Onsager's lower bound for Dy⁷⁺

The dysprosium ion Dy⁷⁺ has 59 electrons and a fixed nucleus, with H = Σᵢ(−½∇ᵢ² − 66/rᵢ) + W (continuum, nonrelativistic, atomic units), where W sums 1/rᵢⱼ over 1711 pairs. Bound its lowest energy E by replacing W with a one-electron potential.

Bounds are rounded outwards (lower ones down, upper ones up). Gaps and percentages come from the printed numbers.

The Hartree–Fock determinant [Kr] 4d¹⁰ 4f⁷ 5s² 5p⁴ ¹⁰P° gives E ≤ −11629. Its repulsion, 4131, is a spherical Hartree energy of 4377 less X = 246 for exchange and self-interaction. Dropping W leaves hydrogenic shells with 2, 8, 18 and 31 electrons, so E ≥ −66²(2/2 + 8/8 + 18/18 + 31/32) ≥ −17288.

Smear each electron into a unit cloud ∝ exp(−|x − xᵢ|²/s²). By Newton's theorem two clouds repel by at most 1/rᵢⱼ, and the 59 clouds minus any screening charge σ have positive Coulomb energy, a square that we drop. If σ is a sum of Gaussians with charges q and radii a,

W ≥ Σᵢu(rᵢ) − D,  u(r) = Σq erf(r/√(a² + s²))/r − 1/(√(2π)s),  D = ΣΣqq′/√(π(a² + a′²)).

The electrons are now independent, so E is at least the sum of the 59 lowest levels of −½∇² − 66/r + u, less D. One Gaussian, with q = 45.4, a = 0.22 and s = 0.068, makes u = 45.4 erf(r/√0.053024)/r − 1/(0.068√(2π)) and D = 45.4²/(0.22√(2π)) ≤ 3737.66. Sturm counts bound the levels from below, per electron: 1s² −1962.36, 2s² −340.55, 2p⁶ −337.08, 3s² −79.02, 3p⁶ −73.97, 3d¹⁰ −62.56, 4s² −32.37, 4p⁶ −30.13, 4d¹⁰ −25.64, 5s² −20.19, 4f¹¹ −19.50, so E ≥ −8612.56 − 3737.66 ≥ −12351.

Mean radii run from 0.023 to 1.4, so let each electron take, at each r, the allowed s that makes u largest. Each row refits the parameters (the first four rows start from the later ones), and its gap is measured from −11629.

Gaussians in σ | total charge | allowed widths | E ≥ | gap | gap/X | seconds
1 | 45.4 | 0.068 | −12351 | 722 | 2.93 | 0.4
5 | 59.01 | 0.056 | −12112 | 483 | 1.96 | 0.5
6 | 58.97 | 0.035, 0.12 | −11949 | 320 | 1.30 | 0.8
6 | 59.08 | 0.027, 0.062, 0.17 | −11904 | 275 | 1.12 | 0.7
1 | 45.3 | all | −12201 | 572 | 2.33 | 0.3
2 | 55.3 | all | −11901 | 272 | 1.11 | 0.4
3 | 57.7 | all | −11868 | 239 | 0.972 | 1
4 | 58.6 | all | −11866 | 237 | 0.963 | 2
5 | 59.3 | all | −11865 | 236 | 0.959 | 2
6 | 59.1 | all | −11864 | 235 | 0.955 | 2

Of the first row's gap, more Gaussians alone remove 33%, free widths alone 21%, and both 67%.

With the single width 0.056, (q, a) = (0.11, 0.048), (6, 0.07), (16.9, 0.16), (22.5, 0.44), (13.5, 1) gives D ≤ 4051.05 and, per electron, the lower bounds 1s² −1926.04, 2s² −322.28, 2p⁶ −314.42, 3s² −78.22, 3p⁶ −72.63, 3d¹⁰ −59.93, 4s² −23.76, 4p⁶ −21.39, 4d¹⁰ −16.67, 5s² −11.71, 5p⁶ −10.96, 4f⁵ −10.73, so E ≥ −8060.07 − 4051.05 ≥ −12112.

The last row's (q, a) = (0.3, 0.015), (1.8, 0.027), (5.9, 0.069), (15.6, 0.17), (28.6, 0.48), (6.9, 1.1) gives D ≤ 4384.03 (the unrounded sum of self-energies near 2.39, 47.9, 201, 571, 680, 17.3 and cross terms near 19.7, 28.3, 30.9, 20.2, 2.12, 162, 184, 121, 12.7, 566, 393, 41.7, 989, 109, 186). At a few radii, with one term for each Gaussian and the smeared electron's self-energy last, adding the terms as rounded:

r | best s | u(r) | screened charge 66 − ru
0.01 | 0.015 | 15 + 64 + 94 + 103 + 67 + 7 − 27 = 323 | 62.8
0.03 | 0.020 | 9 + 48 + 88 + 102 + 67 + 7 − 20 = 301 | 57.0
0.1 | 0.041 | 3.0 + 17.9 + 54.4 + 90.7 + 66.0 + 7.1 − 9.7 = 229.4 | 43.1
0.3 | 0.098 | 1.0 + 6.0 + 19.7 + 50.4 + 58.5 + 6.9 − 4.1 = 138.4 | 24.5
1 | 0.33 | 0.30 + 1.80 + 5.90 + 15.60 + 28.17 + 5.39 − 1.21 = 55.95 | 10.1
3 | 1.3 | 0.10 + 0.60 + 1.96 + 5.19 + 9.51 + 2.27 − 0.31 = 19.32 | 8.0

Its lowest levels, beside those of the bare nucleus:

subshell | electrons | −66²/2n² | level ≥ | running sum
1s | 2 | −2178 | −1869.62 | −3739.24
2s | 2 | −545 | −306.22 | −4351.68
2p | 6 | −545 | −293.41 | −6112.14
3s | 2 | −242 | −71.61 | −6255.36
3p | 6 | −242 | −65.60 | −6648.96
3d | 10 | −242 | −54.10 | −7189.96
4s | 2 | −136 | −17.33 | −7224.62
4p | 6 | −136 | −14.88 | −7313.90
4d | 10 | −136 | −10.39 | −7417.80
5s | 2 | −87.1 | −5.39 | −7428.58
4f | 11 | −136 | −4.66 | −7479.84

So E ≥ −7479.84 − 4384.03 ≥ −11864, and the gap of 235 is 2.0% of the upper bound's size and 5.7% of the repulsion. Compared with the determinant, the lowest filling has 4 more in 4f, with 4 fewer in 5p. Deleting each Gaussian in turn, without refitting, costs 2.7, 59, 309, 926, 899 and 21.

Evaluating each step in the determinant splits the gap (uncertified):

source | first row | last row
smearing | 289 | 101
square: clouds about their spherical mean | 193 | 130
square: that mean minus σ | 200 | 2
the rest: orbital relaxation, mesh and rounding | 40 | 2

The hole energy, u minus the potential of σ, stands in for exchange. Per electron:

orbital | ⟨r⟩ | s there | exchange | hole energy | ratio
1s | 0.023 | 0.018 | −23.0 | −34.9 | 1.5
2s | 0.098 | 0.041 | −9.32 | −16.2 | 1.7
2p | 0.083 | 0.036 | −9.23 | −18.0 | 2.0
3s | 0.25 | 0.083 | −4.53 | −8.23 | 1.8
3p | 0.24 | 0.080 | −4.38 | −8.62 | 2.0
3d | 0.21 | 0.072 | −4.18 | −9.04 | 2.2
4s | 0.56 | 0.17 | −2.24 | −4.14 | 1.8
4p | 0.57 | 0.17 | −2.08 | −4.10 | 2.0
4d | 0.60 | 0.18 | −1.76 | −3.90 | 2.2
4f | 0.68 | 0.20 | −1.47 | −3.34 | 2.3
5s | 1.3 | 0.46 | −0.696 | −1.59 | 2.3
5p | 1.4 | 0.51 | −0.633 | −1.47 | 2.3

Summed over the determinant's electrons, hole energies overshoot exchange by 24, 66, 81, 50 and 5.1 in shells n = 1, 2, 3, 4 and 5. The gap is 51 times the 5p orbital's binding energy, 4.57, far too coarse for ionization energies.